Comparing nine minima of two electrons on six charges 1/3

Two electrons move in the continuum around fixed charges 1/3, 1/3, 1/3, 1/3, 1/3 and 1/3. In atomic units Ĥ has their kinetic energy and all Coulomb energies, including C/R among the centres. E(R) is the lowest level of the symmetry named:
(a) X(1), X(2), X(3), X(4), X(5) and X(6) lie on a line in that order, with spacing R: ¹Σg⁺ (totally symmetric) of D∞h
(b) X(1) and X(2) are the poles of a regular octahedron with every edge R, and X(3), X(4), X(5) and X(6) go round its equator: ¹A₁g of Oh
(c) X(2), X(3), X(4), X(5) and X(6) go round a regular pentagon, at a distance R from X(1) at its centre: ¹A₁′ of D5h
(d) X(1) is the apex of a pentagonal pyramid with every edge R, and X(2), X(3), X(4), X(5) and X(6) go round its base: ¹A₁ of C5v
(e) X(1), X(2), X(3), X(4), X(5) and X(6) go round a regular hexagon of side R: ¹A₁g of D6h
(f) X(2) and X(3) are the poles of a trigonal bipyramid and X(4), X(5) and X(6) its equator, all at a distance R from X(1) at its centre: ¹A₁′ of D3h
(g) A right triangular prism with every edge R has X(1), X(2) and X(3) at its base, and X(4), X(5) and X(6) above them in that order: ¹A₁′ of D3h
(h) X(1), X(2) and X(3) are one row of a square grid of spacing R, and X(4), X(5) and X(6) lie beside them in that order: ¹Ag of D2h
(i) X(1), X(2) and X(3) form an equilateral triangle of side 2R, and X(4), X(5) and X(6) are the midpoints of the sides opposite them, in that order: ¹A₁′ of D3h
How do their minima over R compare?

Bounds are rounded outwards (lower ones down, upper ones up). Differences between minima and their percentages come from the printed bounds.

At sizes chosen from an uncertified scan of each curve, correlated Gaussians give upper bounds. Lower bounds come from Bazley's projection of the repulsion, or from Temple's inequality weighted by the inverse kinetic energy, with Bazley's bound on the next level of the same symmetry. Near each minimum:

curve | C | enclosures of E at sizes R
(a) | 5·(1/9)/1 + 4·(1/9)/2 + 3·(1/9)/3 + 2·(1/9)/4 + (1/9)/5 ≈ 0.967 | [−0.33958840, −0.33958561] at 1.827, [−0.33959400, −0.33959078] at 1.84, [−0.33958911, −0.33958600] at 1.85
(b) | 12·(1/9)/1 + 3·(1/9)/1.414 ≈ 1.569 | [−0.44405815, −0.44405640] at 2.102, [−0.44405978, −0.44405852] at 2.12, [−0.44405664, −0.44405529] at 2.123
(c) | 5·(1/9)/1 + 5·(1/9)/1.176 + 5·(1/9)/1.902 ≈ 1.320 | [−0.42169687, −0.42169520] at 1.864, [−0.42169974, −0.42169813] at 1.87, [−0.42169711, −0.42169553] at 1.877
(d) | 10·(1/9)/1 + 5·(1/9)/1.618 ≈ 1.454 | [−0.42892603, −0.42892283] at 2.006, [−0.42893129, −0.42892824] at 2.02, [−0.42892591, −0.42892229] at 2.027
(e) | 6·(1/9)/1 + 6·(1/9)/1.732 + 3·(1/9)/2 ≈ 1.218 | [−0.401472987, −0.401472124] at 1.748, [−0.401474550, −0.401473773] at 1.75, [−0.401472608, −0.401471865] at 1.762
(f) | 5·(1/9)/1 + 6·(1/9)/1.414 + 3·(1/9)/1.732 + (1/9)/2 ≈ 1.275 | [−0.43301073, −0.43300337] at 1.755, [−0.43302169, −0.43301513] at 1.77, [−0.43301043, −0.43300358] at 1.78
(g) | 9·(1/9)/1 + 6·(1/9)/1.414 ≈ 1.471 | [−0.43762954, −0.43762834] at 1.9905, [−0.43763167, −0.43763054] at 2, [−0.437629054, −0.437628111] at 2.004
(h) | 7·(1/9)/1 + 4·(1/9)/1.414 + 2·(1/9)/2 + 2·(1/9)/2.236 ≈ 1.303 | [−0.41000239, −0.40999250] at 1.867, [−0.4100235, −0.4100128] at 1.88, [−0.4100035, −0.4099931] at 1.905
(i) | 9·(1/9)/1 + 3·(1/9)/1.732 + 3·(1/9)/2 ≈ 1.359 | [−0.41468529, −0.41467930] at 1.942, [−0.41469412, −0.41468929] at 1.95, [−0.41468570, −0.41468113] at 1.97

Scaling lengths by R turns R²Ĥ into a kinetic energy plus R times a fixed potential, so R²E is concave and lies above its chords. The chords through those sizes bound the minimum, and chords through further ones, which are not listed, show that E is higher in the rest of the range given. Where that range is open at one end or both, bounds without the electrons' repulsion cover what remains.

curve | sizes solved | range | R at the minimum | minimum | above (b)
(a) | 13 | all R | 1.827 to 1.85 | [−0.3395960, −0.33959078] | [0.10446252, 0.10447632] (±0.0066%)
(b) | 12 | all R | 2.102 to 2.123 | [−0.4440671, −0.44405852] | —
(c) | 12 | all R | 1.864 to 1.877 | [−0.4217002, −0.42169813] | [0.02235832, 0.02236897] (±0.024%)
(d) | 11 | all R | 2.006 to 2.027 | [−0.4289342, −0.42892824] | [0.01512432, 0.01513886] (±0.048%)
(e) | 12 | all R | 1.748 to 1.762 | [−0.40147832, −0.401473773] | [0.04258020, 0.042593327] (±0.015%)
(f) | 11 | all R | 1.755 to 1.78 | [−0.4330251, −0.43301513] | [0.01103342, 0.01105197] (±0.084%)
(g) | 12 | all R | 1.9905 to 2.004 | [−0.4376333, −0.43763054] | [0.00642522, 0.00643656] (±0.088%)
(h) | 11 | all R | 1.867 to 1.905 | [−0.410033, −0.4100128] | [0.03402552, 0.0340543] (±0.042%)
(i) | 11 | all R | 1.942 to 1.97 | [−0.4147011, −0.41468929] | [0.02935742, 0.02937781] (±0.035%)

The minima are ordered (b) < (g) < (f) < (d) < (c) < (i) < (h) < (e) < (a). At R = 2.12, (b) is at least 0.00642522 below each of the others anywhere in its range. Nothing is proved about other shapes.